Temple's bound by hand for the lowest Pᵉ level of charges −1, −2, +5 with masses 4, 1, ∞

Particles 1, 2 and 3 have charges −1, −2, +5 and masses 4, 1, ∞, and move in continuous space. With ħ = 1,
H = p₁²/8 + p₂²/2 − 5/r₁ − 10/r₂ + 2/r₁₂,
where r₁ and r₂ are measured from particle 3.
The Pᵉ sector has L = 1 and even parity. It has no s orbitals, so its continuum starts at E∞ = −12.5, the 2p energy of the pair (1, 3). The pair (2, 3) has the same energy. Enclose its lowest level E₁ with a single exponential, relative to the binding energy B = E∞ − E₁.

Bounds are rounded outwards (lower ones down, upper ones up). Gaps and the final percentages come from the printed numbers.

The next level. Removing the positive term 2/r₁₂ lowers the first levels to −25 (2p2p), −18.05555… (2p3p), −18.05555… (3p2p) and −15.625 (2p4p). On 2p2p, 2p3p and 3p2p, r₁₂ has the matrix D ≈ [0.5669, −0.1624, −0.04869; −0.1624, 1.281, −0.008876; −0.04869, −0.008876, 0.8154], and by Cauchy–Schwarz 1/r₁₂ is at least the operator that is D⁻¹ on them and 0 elsewhere (Bazley's projection). Adding 2D⁻¹ to their energies gives [−21.31858, 0.46827, 0.22493; 0.46827, −16.43459, 0.04561; 0.22493, 0.04561, −15.58884], with eigenvalues −21.371, −16.396 and −15.575. 2p4p and the higher states stay put, so, rounding down, E₂ ≥ −16.4. With no level in between, (H − E₁)(H + 16.4) ≥ 0, which is Temple's E₁ ≥ ⟨H⟩ − σ²/(−16.4 − ⟨H⟩) for a state with ⟨H⟩ < −16.4 and variance σ².

An uncorrelated function. Take φ = A exp(−9.8r₁ − 4.4r₂), with wⱼ = xⱼ + iyⱼ, A = w₁z₂ − z₁w₂ and θᵢ the angle at particle i:
Hφ/φ = −21.685 − 0.1/r₁ − 1.2/r₂ + 2/r₁₂.
Here ⟨1/r₁⟩ = 4.9, ⟨1/r₂⟩ = 2.2 and ⟨1/r₁₂⟩ ≈ 1.91243, so ⟨H⟩ ≈ −21.68500 − 0.49000 − 2.64000 + 3.82486 = −20.99014, which rounds up to −20.9901. Also ⟨1/r₁₂²⟩ ≈ 4.61806, ⟨1/r₁²⟩ = 2401/75, ⟨1/(r₁r₁₂)⟩ ≈ 9.76175, ⟨1/r₂²⟩ = 484/75 and ⟨1/(r₂r₁₂)⟩ ≈ 5.07788. The covariances of 1/r₁, 1/r₂ and 1/r₁₂ are
[8.003, 0, 0.3908; 0, 1.613, 0.8705; 0.3908, 0.8705, 0.9607].
Weighted by the coefficients in Hφ/φ, the diagonal gives 0.08 + 2.32 + 3.84 and the cross terms −4.33, so σ² ≈ 1.91. Subtracting 1.91/4.5901 gives −21.407 ≤ E₁ ≤ −20.9901.

A correlated function. Take φ = A exp(−10r₁ − 4.8r₂ + 0.5r₁₂):
Hφ/φ = −24.17625 − 0.4/r₂ + 0.75/r₁₂ + 1.25 cos θ₁ + 2.4 cos θ₂.
Here ⟨1/r₂⟩ ≈ 2.18106, ⟨1/r₁₂⟩ ≈ 1.85185, ⟨cos θ₁⟩ ≈ 0.420370 and ⟨cos θ₂⟩ ≈ 0.875771, so ⟨H⟩ ≈ −24.17625 − 0.87242 + 1.38889 + 0.52546 + 2.10185 = −21.03247, which rounds up to −21.0324. The covariances of 1/r₂, 1/r₁₂, cos θ₁ and cos θ₂ are
[1.63, 0.846, 0.169, −0.128; 0.846, 0.884, −0.0389, −0.0810; 0.169, −0.0389, 0.163, −0.0162; −0.128, −0.0810, −0.0162, 0.0295].
Weighted by the coefficients in Hφ/φ, the diagonal gives 0.261 + 0.497 + 0.255 + 0.170 and the cross terms −0.893, so σ² ≈ 0.290. Subtracting 0.290/4.6324 gives −21.0951 ≤ E₁ ≤ −21.0324.

For scale, a separate calculation with 91 Hylleraas terms gives −21.0470159 ≤ E₁ ≤ −21.0470094, whose upper end gives B ≈ 8.55. These are several choices of exp(−αr₁ − βr₂ + γr₁₂), some tuned on a coarse grid:
choice | α, β, γ | E₁ ≤ | σ² | E₁ ≥ | gap/B
hydrogenic | 10, 5, 0 | −20.7613 | 4.623 | −21.822 | 0.12
tuned for ⟨H⟩ at γ = 0 | 9.6, 4.4, 0 | −20.9925 | 2.00 | −21.428 | 0.051
tuned for Temple at γ = 0 | 9.8, 4.4, 0 | −20.9901 | 1.91 | −21.407 | 0.049
tuned for ⟨H⟩ | 9.8, 4.6, 0.35 | −21.03528 | 0.4925 | −21.1416 | 0.012
tuned for Temple | 10, 4.8, 0.5 | −21.0324 | 0.290 | −21.0951 | 0.0073
exact cusps | 10, 5, 0.8 | −21.0050 | 0.8465 | −21.1889 | 0.022

One more term, ψ = (1 + t f) A exp(−10r₁ − 4.8r₂ + 0.5r₁₂), with t chosen for the lower bound:
f | t | E₁ ≤ | σ² | E₁ ≥ | gap/B
r₁₂² | −0.073 | −21.02518 | 0.2904 | −21.0880 | 0.0073
r₁r₂ cos θ₃ | 0.25 | −21.0369 | 0.208 | −21.0818 | 0.0053
(r₁ − r₂)² | 0.1 | −21.0329 | 0.257 | −21.0884 | 0.0065
r₁r₂ | −0.12 | −21.0290 | 0.292 | −21.0921 | 0.0074
r₂ | −0.059 | −21.02885 | 0.293 | −21.0922 | 0.0074
The table leaves out f = r₁₂, r₁, r₂² and (r₁₂ − r₂), each of which removes under 3% of the lower bound's error. For f = r₁r₂ cos θ₃, in Lehmann's form, E₁ ≥ −16.4 + ‖(H + 16.4)ψ‖²/⟨ψ|H + 16.4|ψ⟩ ≈ −16.4 − (21.750 − 0.65483t + 0.73810t²)/(4.6325 − 0.032467t − 0.060374t²), which at t = 0.25 is at least −21.0818.

Measured from −21.0470094, that function's upper bound is 0.12% of B higher and its lower bound 0.41% lower, against 46% without repulsion. Bazley's small matrix itself gives E₁ ≥ −21.38, which is 3.9% lower.